The minimal polynomial of six Majorana fermions with five couplings

The γᵢ are Hermitian, with γᵢγⱼ + γⱼγᵢ = 2δᵢⱼ, and act on 8 states, of both fermion parities. A string is a Hermitian product such as iγ₁γ₂, and squares to 1. Without writing a matrix, find the lowest eigenvalue E₀ of
  (a) H = −γ₁γ₂γ₄γ₆ − γ₁γ₃γ₅γ₆ + γ₂γ₃γ₄γ₅ + γ₂γ₃γ₄γ₆ + γ₃γ₄γ₅γ₆
  (b) H = −γ₁γ₂γ₄γ₆ + 3γ₁γ₃γ₅γ₆ + γ₂γ₃γ₄γ₅ − γ₂γ₃γ₄γ₆ − γ₃γ₄γ₅γ₆
  (c) H = 3γ₁γ₂γ₄γ₆ − γ₁γ₃γ₅γ₆ − γ₂γ₃γ₄γ₅ + 2γ₂γ₃γ₄γ₆ − 2γ₃γ₄γ₅γ₆

Bounds are rounded outwards (lower ones down, upper ones up). Percentages come from the rounded numbers as printed, and are rounded up.

(a) In H², only commuting pairs leave cross terms:
  2(−γ₁γ₂γ₄γ₆)(−γ₁γ₃γ₅γ₆) = 2γ₂γ₃γ₄γ₅
  2(−γ₁γ₂γ₄γ₆)(γ₂γ₃γ₄γ₅) = −2γ₁γ₃γ₅γ₆
  2(−γ₁γ₂γ₄γ₆)(γ₃γ₄γ₅γ₆) = −2γ₁γ₂γ₃γ₅
  2(−γ₁γ₃γ₅γ₆)(γ₂γ₃γ₄γ₅) = −2γ₁γ₂γ₄γ₆
  2(−γ₁γ₃γ₅γ₆)(γ₂γ₃γ₄γ₆) = 2γ₁γ₂γ₄γ₅
Multiplying on,
  H² = 5 + 2γ₂γ₃γ₄γ₅ − 2γ₁γ₃γ₅γ₆ − 2γ₁γ₂γ₃γ₅ − 2γ₁γ₂γ₄γ₆ + 2γ₁γ₂γ₄γ₅
  H³ = 6 − 11γ₁γ₂γ₄γ₆ − 11γ₁γ₃γ₅γ₆ + 9γ₂γ₃γ₄γ₅ + 7γ₂γ₃γ₄γ₆ + 7γ₃γ₄γ₅γ₆ + 2γ₁γ₂γ₄γ₅ − 2γ₁γ₄γ₅γ₆ − 2γ₁γ₂γ₃γ₅ − 2γ₁γ₂γ₃γ₆
  H⁴ = 45 + 28γ₂γ₃γ₄γ₅ − 28γ₁γ₃γ₅γ₆ − 20γ₁γ₂γ₃γ₅ − 28γ₁γ₂γ₄γ₆ + 20γ₁γ₂γ₄γ₅ + 8γ₂γ₃γ₄γ₆ + 8γ₃γ₄γ₅γ₆

Try H⁴ = a + bH + cH² + dH³. Four of the coefficients require
  γ₁γ₄γ₅γ₆: −2d = 0
  γ₂γ₃γ₄γ₆: b + 7d = 8
  γ₁γ₂γ₃γ₅: −2c − 2d = −20
  constant: a + 5c + 6d = 45
The only solution is a = −5, b = 8, c = 10, d = 0, and it fits every string. No lower degree works, so the eigenvalues are exactly the roots of x⁴ − 10x² − 8x + 5 = (x² − 2x − 5)(x² + 2x − 1). The factor x² + 2x − 1 first vanishes at −1 − √2 ≈ −2.41 and x² − 2x − 5 first vanishes at 1 − √6 ≈ −1.45. The lowest root is −1 − √2 ≈ −2.4142.

Dividing out that root leaves q(x) = x³ + (−1 − √2)x² + (−7 + 2√2)x − 5 + 5√2, with q(E₀) = −16, and the projector on the lowest level is
  q(H)/q(E₀) = (1/4)[1 + (1/2)γ₁γ₂γ₄γ₆ + (1/2)γ₁γ₃γ₅γ₆ − (√2/2)γ₂γ₃γ₄γ₆ − (√2/2)γ₃γ₄γ₅γ₆ − (√2/2)γ₁γ₂γ₃γ₅ + (√2/2)γ₁γ₂γ₄γ₅ + (1/2)γ₁γ₄γ₅γ₆ + (1/2)γ₁γ₂γ₃γ₆].
Its trace is 8·(1/4) = 2, the number of ground states, and each coefficient in the bracket is that string's mean over them. As a check, ⟨H⟩ = −1/2 − 1/2 − √2/2 − √2/2 = −1 − √2.

(b) The cross terms are
  2(−γ₁γ₂γ₄γ₆)(3γ₁γ₃γ₅γ₆) = −6γ₂γ₃γ₄γ₅
  2(−γ₁γ₂γ₄γ₆)(γ₂γ₃γ₄γ₅) = −2γ₁γ₃γ₅γ₆
  2(−γ₁γ₂γ₄γ₆)(−γ₃γ₄γ₅γ₆) = 2γ₁γ₂γ₃γ₅
  2(3γ₁γ₃γ₅γ₆)(γ₂γ₃γ₄γ₅) = 6γ₁γ₂γ₄γ₆
  2(3γ₁γ₃γ₅γ₆)(−γ₂γ₃γ₄γ₆) = 6γ₁γ₂γ₄γ₅
Multiplying on,
  H² = 13 − 6γ₂γ₃γ₄γ₅ − 2γ₁γ₃γ₅γ₆ + 2γ₁γ₂γ₃γ₅ + 6γ₁γ₂γ₄γ₆ + 6γ₁γ₂γ₄γ₅
  H³ = −18 − 35γ₁γ₂γ₄γ₆ + 57γ₁γ₃γ₅γ₆ + 33γ₂γ₃γ₄γ₅ − 31γ₂γ₃γ₄γ₆ − 15γ₃γ₄γ₅γ₆ − 2γ₁γ₂γ₄γ₅ − 2γ₁γ₄γ₅γ₆ − 6γ₁γ₂γ₃γ₅ + 6γ₁γ₂γ₃γ₆
  H⁴ = 285 − 180γ₂γ₃γ₄γ₅ − 124γ₁γ₃γ₅γ₆ + 52γ₁γ₂γ₃γ₅ + 180γ₁γ₂γ₄γ₆ + 156γ₁γ₂γ₄γ₅ + 24γ₂γ₃γ₄γ₆ + 24γ₃γ₄γ₅γ₆

Try H⁴ = a + bH + cH² + dH³. Four of the coefficients require
  γ₁γ₄γ₅γ₆: −2d = 0
  γ₂γ₃γ₄γ₆: −b − 31d = 24
  γ₁γ₂γ₃γ₅: 2c − 6d = 52
  constant: a + 13c − 18d = 285
The only solution is a = −53, b = −24, c = 26, d = 0, which fits every string and gives x⁴ − 26x² + 24x + 53. At x = −5.36 − u, it is u⁴ + 21.44u³ + 146.3776u² + 313.24…u + 2.78…, which has no zero for u ≥ 0, and at x = −5.35 it has the other sign, about −0.34. So the lowest root lies between −5.36 and −5.35.

For comparison, start from the uniform mixture with γ₁γ₂γ₄γ₆ = 1, γ₁γ₃γ₅γ₆ = −1. With c = cos θ and s = sin θ, U = exp(iθG/2) has U†PU = cP + i·sPG if P anticommutes with G. Apply U in turn for
  G = iγ₁γ₃, c₁ = 15/17, s₁ = −8/17
  G = iγ₁γ₄, c₂ = 40/41, s₂ = 9/41
Only products of the fixed strings have nonzero means in the starting state, so ⟨γ₁γ₂γ₄γ₆⟩ = c₁ = 15/17, ⟨γ₁γ₃γ₅γ₆⟩ = −c₂ = −40/41, ⟨γ₂γ₃γ₄γ₅⟩ = −c₁c₂ = −600/697, ⟨γ₂γ₃γ₄γ₆⟩ = −s₁c₂ = 320/697, ⟨γ₃γ₄γ₅γ₆⟩ = s₂ = 9/41. This gives ⟨H⟩ = −15/17 + 3·(−40/41) − 600/697 − 320/697 − 9/41 = −3728/697 ≤ −5.3486. So −5.36 ≤ E₀ ≤ −5.35, and that state misses at most 0.22% of E₀.

(c) The cross terms are
  2(3γ₁γ₂γ₄γ₆)(−γ₁γ₃γ₅γ₆) = −6γ₂γ₃γ₄γ₅
  2(3γ₁γ₂γ₄γ₆)(−γ₂γ₃γ₄γ₅) = −6γ₁γ₃γ₅γ₆
  2(3γ₁γ₂γ₄γ₆)(−2γ₃γ₄γ₅γ₆) = −12γ₁γ₂γ₃γ₅
  2(−γ₁γ₃γ₅γ₆)(−γ₂γ₃γ₄γ₅) = 2γ₁γ₂γ₄γ₆
  2(−γ₁γ₃γ₅γ₆)(2γ₂γ₃γ₄γ₆) = 4γ₁γ₂γ₄γ₅
Multiplying on,
  H² = 19 − 6γ₂γ₃γ₄γ₅ − 6γ₁γ₃γ₅γ₆ − 12γ₁γ₂γ₃γ₅ + 2γ₁γ₂γ₄γ₆ + 4γ₁γ₂γ₄γ₅
  H³ = 18 + 93γ₁γ₂γ₄γ₆ − 47γ₁γ₃γ₅γ₆ − 39γ₂γ₃γ₄γ₅ + 42γ₂γ₃γ₄γ₆ − 74γ₃γ₄γ₅γ₆ + 12γ₁γ₂γ₄γ₅ − 24γ₁γ₄γ₅γ₆ − 4γ₁γ₂γ₃γ₅ + 8γ₁γ₂γ₃γ₆
  H⁴ = 597 − 252γ₂γ₃γ₄γ₅ − 252γ₁γ₃γ₅γ₆ − 456γ₁γ₂γ₃γ₅ + 148γ₁γ₂γ₄γ₆ + 152γ₁γ₂γ₄γ₅ + 48γ₂γ₃γ₄γ₆ − 48γ₃γ₄γ₅γ₆

Try H⁴ = a + bH + cH² + dH³. Four of the coefficients require
  γ₁γ₄γ₅γ₆: −24d = 0
  γ₂γ₃γ₄γ₆: 2b + 42d = 48
  γ₁γ₂γ₃γ₅: −12c − 4d = −456
  constant: a + 19c + 18d = 597
The only solution is a = −125, b = 24, c = 38, d = 0, which fits every string and gives x⁴ − 38x² − 24x + 125. At x = −5.42 − u, it is u⁴ + 21.68u³ + 138.2584u² + 248.96…u + 1.74…, and at x = −5.41 it is about −0.73. So the lowest root lies between −5.42 and −5.41.

For comparison, start from the uniform mixture with γ₁γ₂γ₄γ₆ = −1, γ₃γ₄γ₅γ₆ = 1. Apply U for
  G = iγ₂γ₅, c₁ = 12/13, s₁ = 5/13
Then ⟨γ₁γ₂γ₄γ₆⟩ = −c₁ = −12/13, ⟨γ₁γ₃γ₅γ₆⟩ = ⟨γ₂γ₃γ₄γ₅⟩ = 0, ⟨γ₂γ₃γ₄γ₆⟩ = −s₁ = −5/13, ⟨γ₃γ₄γ₅γ₆⟩ = c₁ = 12/13. This gives ⟨H⟩ = 3·(−12/13) + 2·(−5/13) − 2·(12/13) = −70/13 ≤ −5.3846. So −5.42 ≤ E₀ ≤ −5.41, and that state misses at most 0.66% of E₀.